Enclosing the natural occupation numbers of carbonyl fluoride

Carbonyl fluoride, F₂CO, is planar (yz), with C–O in that order along the twofold axis z. It has C–F = 1.32 Å, C–O = 1.17 Å and ∠FCO = 126°. Ĥ is the Coulomb Hamiltonian of 24 electrons (8 more are frozen) in 14 orbitals: 4a₁² 2b₂² 5a₁² 6a₁² 3b₂² 1b₁² 7a₁² 1a₂² 8a₁² 4b₂² 2b₁² 5b₂² of Hartree–Fock (RHF) in cc-pVDZ, and the lowest 2 of the 4 virtual combinations closest to the STO-3G space. Its rounded integrals define a finite-basis problem, not the continuum one. Energies are in mEh, with totals counted from E(RHF) = −311.633 Eh. The Fock levels are 4a₁ −1756 (77% on F), 2b₂ −1681 (87% on F), 5a₁ −1481 (63% on O), 6a₁ −950 (73% on F), 3b₂ −857 (70% on F), 1b₁ −808 (71% on F), 7a₁ −798 (60% on F), 1a₂ −718 (100% on F), 8a₁ −700 (55% on O), 4b₂ −695 (99% on F), 2b₁ −573 (65% on O), 5b₂ −553 (82% on O), 3b₁ 213 (61% on C) and 9a₁ 426 (57% on C). Percentages are uncertified weights of orbitals on sets of like atoms and, below, of vectors in excitations i → a of the RHF determinant (only the largest are listed).

ψ is the lowest of 861 ¹A₁ states (in C₂v), and n₁ ≥ … ≥ n₁₄ are the eigenvalues of its spin-summed one-electron density matrix. Given sharp floors L under its energy and β under the next level, bound them from the energies E and occupations of trial states φ: Ritz vectors in the Hartree–Fock determinant's Krylov spaces. Bounds are rounded outwards. Widths are taken from the printed bounds; other table entries, intermediate steps and diagnostics use unrounded values.

As an exception, sums of occupations come from their rounded bounds. The margin (±) from Weyl's inequality is rounded up.

The second ¹A₁ level (83% 2b₁ → 3b₁), rounded down, is β = 435. A verified Cholesky factorization of Ĥ − β plus a rank-one term proves that only ψ lies below it (this step needs the whole matrix, and is not timed below). A converged Temple bound gives L ≈ −54.83349. By Eckart, the angle between φ and ψ has sin²θ ≤ (E − L)/(β − L). Half of any orbital's occupation is a probability, sin²α, and no measurement separates two states by more than their angle, so α moves by at most θ. By min–max this holds for each n_k.

Krylov 4 lies 1.0827 above L, so θ ≤ arcsin √(1.0827/489.833) ≈ 0.04704. Its n₁₃ = 0.0468 has α = 0.1536, so ψ's lies between 2 sin²(0.1536 − θ) and 2 sin²(0.1536 + θ), in [0.022, 0.080]. Its n₁₂ = 1.9631 has α = 1.4346, so ψ's lies between 2 sin²(1.4346 − θ) and 2 sin²(1.4346 + θ), in [1.933, 1.985]. Weyl's inequality with the trace distance gives only n₁₃ = 0.0468 ± 0.0941, which does not even prove it positive. The last column divides by the uncertified true n₁₃ = 0.0538.
φ | dimension | ms to find φ | E − L | θ ≤ | true θ (uncertified) | n₁₂ of φ | of ψ | n₁₃ of φ | of ψ | width/n₁₃
RHF | 1 | <0.1 | 54.8 | 0.342 | 0.20 | 2 | [1.776, 2] | 0 | [0, 0.224] | 4.2
Krylov 2 | 2 | 2 | 10.7 | 0.149 | 0.098 | 1.9880 | [1.899, 2] | 0.0212 | [0, 0.124] | 2.3
Krylov 4 | 4 | 4 | 1.08 | 0.0471 | 0.034 | 1.9631 | [1.933, 1.985] | 0.0468 | [0.022, 0.080] | 1.1
Krylov 6 | 6 | 6 | 0.173 | 0.0188 | 0.015 | 1.9560 | [1.944, 1.967] | 0.0532 | [0.041, 0.066] | 0.46
Krylov 8 | 8 | 7 | 0.0247 | 0.00711 | 0.0052 | 1.9553 | [1.9510, 1.9595] | 0.0537 | [0.0491, 0.0584] | 0.17
Krylov 12 | 12 | 10 | 0.000506 | 0.00102 | 0.00079 | 1.9553 | [1.9547, 1.9560] | 0.0537 | [0.0530, 0.0544] | 0.026

With Krylov 12's θ ≤ 0.00102, the largest occupations are:
occupation | φ's natural orbital | in φ | α | in ψ
n₁ | 57% 7a₁ | 1.9999 | 1.5643 | [1.999887, 1.999941]
n₂ | 53% 4b₂ | 1.9999 | 1.5642 | [1.999883, 1.999938]
n₃ | 72% 4a₁ | 1.9999 | 1.5637 | [1.999867, 1.999926]
n₄ | 51% 3b₂ | 1.9999 | 1.5636 | [1.999865, 1.999924]
n₅ | 82% 5b₂ | 1.9999 | 1.5634 | [1.999858, 1.999919]
n₆ | 73% 5a₁ | 1.9995 | 1.5543 | [1.99938, 1.99953]
n₇ | 63% 8a₁ | 1.9962 | 1.5273 | [1.99603, 1.99640]
n₈ | 100% 1a₂ | 1.9962 | 1.5271 | [1.99599, 1.99636]
n₉ | 89% 1b₁ | 1.9960 | 1.5261 | [1.99582, 1.99619]
n₁₀ | 80% 6a₁ | 1.9914 | 1.5051 | [1.99112, 1.99166]
n₁₁ | 36% 3b₂ | 1.9904 | 1.5016 | [1.99015, 1.99072]

The weak occupations, from n₁₃ on and including those not shown, add up to [0.0743, 0.0766], while 24 less the others gives [0.0734, 0.0775]. Between 0.02 and 1.98, a common rule for choosing active orbitals, lie n₁₂ to n₁₄, and provably no others. Lowering L by 0.1 would widen n₁₃ to [0.044, 0.064], by 1 to [0.028, 0.087] and by 10 to [0.001, 0.183].

Varying C–F, with new orbitals, Krylov 12 gives:
C–F | E − L | β − L | θ ≤ | n₁₂ of φ | of ψ | n₁₃ of φ | of ψ
1.10 Å | 0.000422 | 520 | 0.000901 | 1.9714 (2b₁) | [1.97099, 1.97185] | 0.0352 (3b₁) | [0.03468, 0.03564]
1.32 Å | 0.000506 | 490 | 0.00102 | 1.9553 (2b₁) | [1.9547, 1.9560] | 0.0537 (3b₁) | [0.0530, 0.0544]
1.50 Å | 0.000277 | 437 | 0.000796 | 1.9459 (2b₁) | [1.9453, 1.9464] | 0.0643 (3b₁) | [0.0637, 0.0649]
1.80 Å | 0.00403 | 195 | 0.00455 | 1.8871 (5b₂) | [1.8828, 1.8913] | 0.1491 (9a₁) | [0.1443, 0.1540]
2.10 Å | 0.0644 | 69 | 0.0307 | 1.5291 (5b₂) | [1.476, 1.581] | 0.4879 (9a₁) | [0.436, 0.542]

So n₁₃ rises at each step from 1.10 Å to 2.10 Å.